From density inequalities to an energy bound: Es⁵²⁺

Es⁵²⁺ (silver-like einsteinium) has 47 electrons and a fixed nucleus, with H = Σᵢ(−½∇ᵢ² − 99/rᵢ) + W (continuum, nonrelativistic, atomic units), where W sums 1/rᵢⱼ over 1081 pairs. A state with density ρ has kinetic energy T ≥ K∫ρ^(5/3) with K = 2.235 (Lieb–Thirring, with Frank, Hundertmark, Jex and Nam's constant), and ⟨W⟩ ≥ D(ρ) − C∫ρ^(4/3) with C = 1.68 (Lieb–Oxford), where D is the Hartree energy. Use them to bound Es⁵²⁺'s lowest energy E.

Bounds are rounded outwards (lower ones down, upper ones up). Gaps and percentages come from the printed numbers.

The Hartree–Fock determinant [Kr] 4d¹⁰ 4f ²F° gives E ≤ −28675. It has T = 28675 against K∫ρ^(5/3) = 21244, and a repulsion 382 below its Hartree energy against the allowance C∫ρ^(4/3) = 832 (ρ spherically averaged). So Lieb–Thirring gives away 7431, or 26% of T, and Lieb–Oxford 450.

Without W, Lieb–Thirring gives E ≥ −1.471 × 99² × 47^(1/3) ≥ −52030, where the exact shells give −99²(2/2 + 8/8 + 18/18 + 19/32) ≥ −35223. To keep W, use D(ρ) ≥ ∫Vρ − D(σ), which drops D(ρ − σ) ≥ 0. Here σ is a sum of Gaussians of charges q and radii a, with the potential V = Σq erf(r/a)/r. Then E ≥ 47μ − D(σ) + ∫min[Kρ^(5/3) − Cρ^(4/3) − (99/r − V + μ)ρ], minimized over ρ at each point. With (q, a) = (0.57, 0.0038), (3.6, 0.018), (12.3, 0.057), (30.2, 0.15) and μ = −140, E ≥ −43754. That is still 8531 below the bare shells.

Instead, apply Lieb–Thirring only to a share ε of T, just to tame the concave term, and keep the rest exact. As f(ρ) = εKρ^(5/3) − Cρ^(4/3) ≥ −C²ρ/(4εK), that costs about εT + 47C²/(4εK) = 28675ε + 14.8/ε, which suggests ε ≈ 0.023. The full bound is best at ε = 0.022, which leaves 47 electrons in h = −0.489∇² − 99/r + V − C²/(0.088K), a shift of about 14.4. Then (q, a) = (1.2, 0.0086), (4.8, 0.033), (15.6, 0.088), (25.6, 0.24) gives D(σ) ≤ 6346.1 (the unrounded sum of self-energies near 66.8, 279, 1103, 1089 and cross terms near 191, 239, 144, 899, 572, 1763) and, per electron, the lower bounds 1s² −4465.9, 2s² −868.3, 2p⁶ −844.1, 3s² −299.5, 3p⁶ −288.0, 3d¹⁰ −266.7, 4s² −144.4, 4p⁶ −139.1, 4d¹⁰ −129.5, 4f −117.4, so E ≥ −23262.8 − 6346.1 ≥ −29609.

A better line under f is a tangent to its convex envelope g, taken at the local value of σ: f(ρ) ≥ g(σ) + g′(σ)(ρ − σ). For ε = 0.031, g = f above ρ = (C/(2εK))³ = 1782, where the determinant has about 13 electrons. Now h = −0.4845∇² − 99/r + V + g′(σ), with (q, a) = (0.14, 0.0044), (1.2, 0.01), (4.9, 0.035), (15.3, 0.088), (25.7, 0.24). The tables give its terms at a few radii (adding V's parts as rounded), and then its filled levels beside the unscreened ones.

r | σ | V | g′(σ)
0.01 | 104000 | 14 + 101 + 154 + 195 + 121 = 585 | 150
0.02 | 22900 | 7 + 60 + 142 + 193 + 121 = 523 | 29.5
0.05 | 5910 | 3 + 24 + 94 + 177 + 119 = 417 | −2.75
0.1 | 1390 | 1 + 12 + 49 + 136 + 114 = 312 | −10.2
0.2 | 190 | 0.7 + 6.0 + 24.5 + 76.4 + 97.8 = 205.4 | −10.2
0.5 | 4.35 | 0.3 + 2.4 + 9.8 + 30.6 + 51.2 = 94.3 | −10.2

subshell | electrons | −99²/(1.938n²) | determinant's orbital energy | level ≥
1s | 2 | −5057 | −4420 | −4369.6
2s | 2 | −1264 | −862 | −857.7
2p | 6 | −1264 | −838 | −836.7
3s | 2 | −562 | −292 | −295.4
3p | 6 | −562 | −281 | −285.0
3d | 10 | −562 | −259 | −265.2
4s | 2 | −316 | −134 | −140.6
4p | 6 | −316 | −129 | −135.6
4d | 10 | −316 | −119 | −126.4
4f | 1 | −316 | −107 | −114.5

With D(σ) ≤ 6351.6 (the unrounded sum of self-energies near 1.78, 57.4, 274, 1061, 1098 and cross terms near 17.4, 21.9, 27.4, 16.9, 182, 234, 145, 893, 586, 1736) and ∫[σg′(σ) − g(σ)] ≤ 215.0, E ≥ −22900.9 − 6351.6 − 215.0 ≥ −29468. Other shares, with σ refitted, give:

ε | constant shift: E ≥ | tangent: E ≥ | gain
0.008 | −30379 | −30376 | 3
0.02 | −29616 | −29537 | 79
0.06 | −30350 | −29609 | 741
0.1 | −31589 | −29916 | 1673

Evaluating each step in the determinant splits the gap (uncertified):

step | constant, ε = 0.022 | tangent, ε = 0.031
Lieb–Oxford | 450 | 450
Lieb–Thirring on εT | 163 | 230
replacing f by a line | 310 | 103
D(ρ − σ) | 1 | 1
the rest (orbital relaxation, mesh and rounding) | 10 | 9

The pointwise, constant and tangent bounds miss the determinant by 53%, 3.3% and 2.8% of its energy. In the last, Lieb–Oxford causes 57% of the gap. The bound −29468 closes 88% of the bare shells' gap. Onsager's smearing, which needs no share of T, gives the best bound, E ≥ −29040. The pointwise, constant and tangent bounds took 0.4, 1 and 6 seconds, but the constant one started from the σ of Onsager's bound, which took 4.